Hydrogen in a hard sphere with an electric field

In atomic units and without spin, H = ½p² − 1/r + 10z in the continuum ball r < 1, with ψ = 0 at its wall. Enclose E, the lowest level with L_z = 2. Levels are counted within that sector.

Bounds are rounded outwards (lower ones and floors down, upper ones up). Gaps come from the printed numbers.

Split off U = 10z, which is at least −10 in the ball. The rest separates, and local energies bound its first levels:
level | orbital | at least | with U = −10
1 | 3d | 14.96 | 4.96
2 | 4f | 22.89 | 12.89
3 | 5g | 32.03 | 22.03
4 | 4d | 39.31 | 29.31

Try f = r²(1 − r)Y(2, 2), where Y(ℓ, m) are normalized spherical harmonics with Condon–Shortley signs.
  zY(2, 2) = r[(√7/7)Y(3, 2)], and ⟨r⟩ = 7/10.
With ⟨½p²⟩ = 18 and ⟨1/r⟩ = 3/2, E ≤ 18 − 1.5 ≤ 16.50, and the variance is 140.6. Temple's bound E ≥ ⟨H⟩ − variance/(ρ − ⟨H⟩) needs a floor ρ under level 2 but above ⟨H⟩, and 12.89 is too low.

To raise it, replace U by sU − 10(1 − s), so that every level rises with s. A floor ρ for one level then stays valid at larger s. There, each negative root of (H − ρ)v = μ(H − ρ)²v in a basis gives a floor ρ + 1/μ for one of the levels below (Lehmann). With 105 polynomials, and each s chosen beforehand from their Ritz values:
s | floor used | new floors, from level 1 | seconds, given the matrices
0.7 | 29.31 for level 4 | 11.59, 19.76, 28.98 | 0.005
1 | 28.98 for level 3 | 14.20, 22.61 | 0.005
With ρ = 22.61 as the floor for level 2, the single function f gives about 16.500 − 140.6/6.11, so E ≥ −7. Four orthogonal functions, each normalized, do better:
function | row of H | row of H² | coefficient
r²(1 − r)Y(2, 2) | 16.5000, 6.8756, 2.6968, 0 | 412.873, 807.294, 122.367, 55.437 | 30
r²(1 − r)(r − 7/10)Y(2, 2) | 6.8756, 46.3571, 0.9759, 2.3440 | 807.294, 3840.942, 119.304, 303.201 | −7
r³(1 − r)Y(3, 2) | 2.6968, 0.9759, 26.1250, 11.7094 | 122.367, 119.304, 1081.909, 2057.572 | −4
r³(1 − r)(r − 3/4)Y(3, 2) | 0, 2.3440, 11.7094, 65.5417 | 55.437, 303.201, 2057.572, 8408.940 | 1
That mixture has ⟨H⟩ ≈ 13998.2148/966 ≈ 14.4909, ⟨H²⟩ ≈ 206381.636/966 ≈ 213.646 and variance 3.66, so 14.04 ≤ E ≤ 14.50.

Lehmann's lower bound is Temple's for the best mixture. Here it and Ritz's upper bound use polynomials in r, x, y and z that vanish at the wall, and Δ ≈ 8.41 is the distance to level 2.
degree | functions | Lehmann from 22.61 | Ritz | gap/Δ | seconds, given the matrices
3 | 1 | −7 | 17 | 2.9 | 0.003
4 | 3 | 14.01 | 14.49 | 0.057 | 0.004
5 | 6 | 14.11 | 14.23 | 0.014 | 0.003
6 | 10 | 14.2052 | 14.2102 | 5.9e-4 | 0.005
7 | 15 | 14.20845 | 14.20887 | 5.0e-5 | 0.006
9 | 28 | 14.2088127 | 14.2088153 | 3.1e-7 | 0.005
The first floor, 12.89, is below E itself.

The best function has ⟨z⟩ ≈ −0.148 (f has 0), and its largest weights are 0.91227 on Y(2, 2), 0.08509 on Y(3, 2), 0.00260 on Y(4, 2), 3.8e-5 on Y(5, 2) and 3.0e-7 on Y(6, 2) (uncertified).

Scaling the applied field:
factor | steps in s | level 2's floor before | after | lower | upper
0.1 | 1 | 21.89 | 22.89 | 14.9596 | 14.9597
0.3 | 1 | 19.89 | 22.87 | 14.8976 | 14.8977
0.7 | 1 | 15.89 | 22.76 | 14.5912 | 14.5913
1 | 2 | 12.89 | 22.61 | 14.2088 | 14.2089
1.3 | 2 | 9.89 | 22.41 | 13.7048 | 13.7049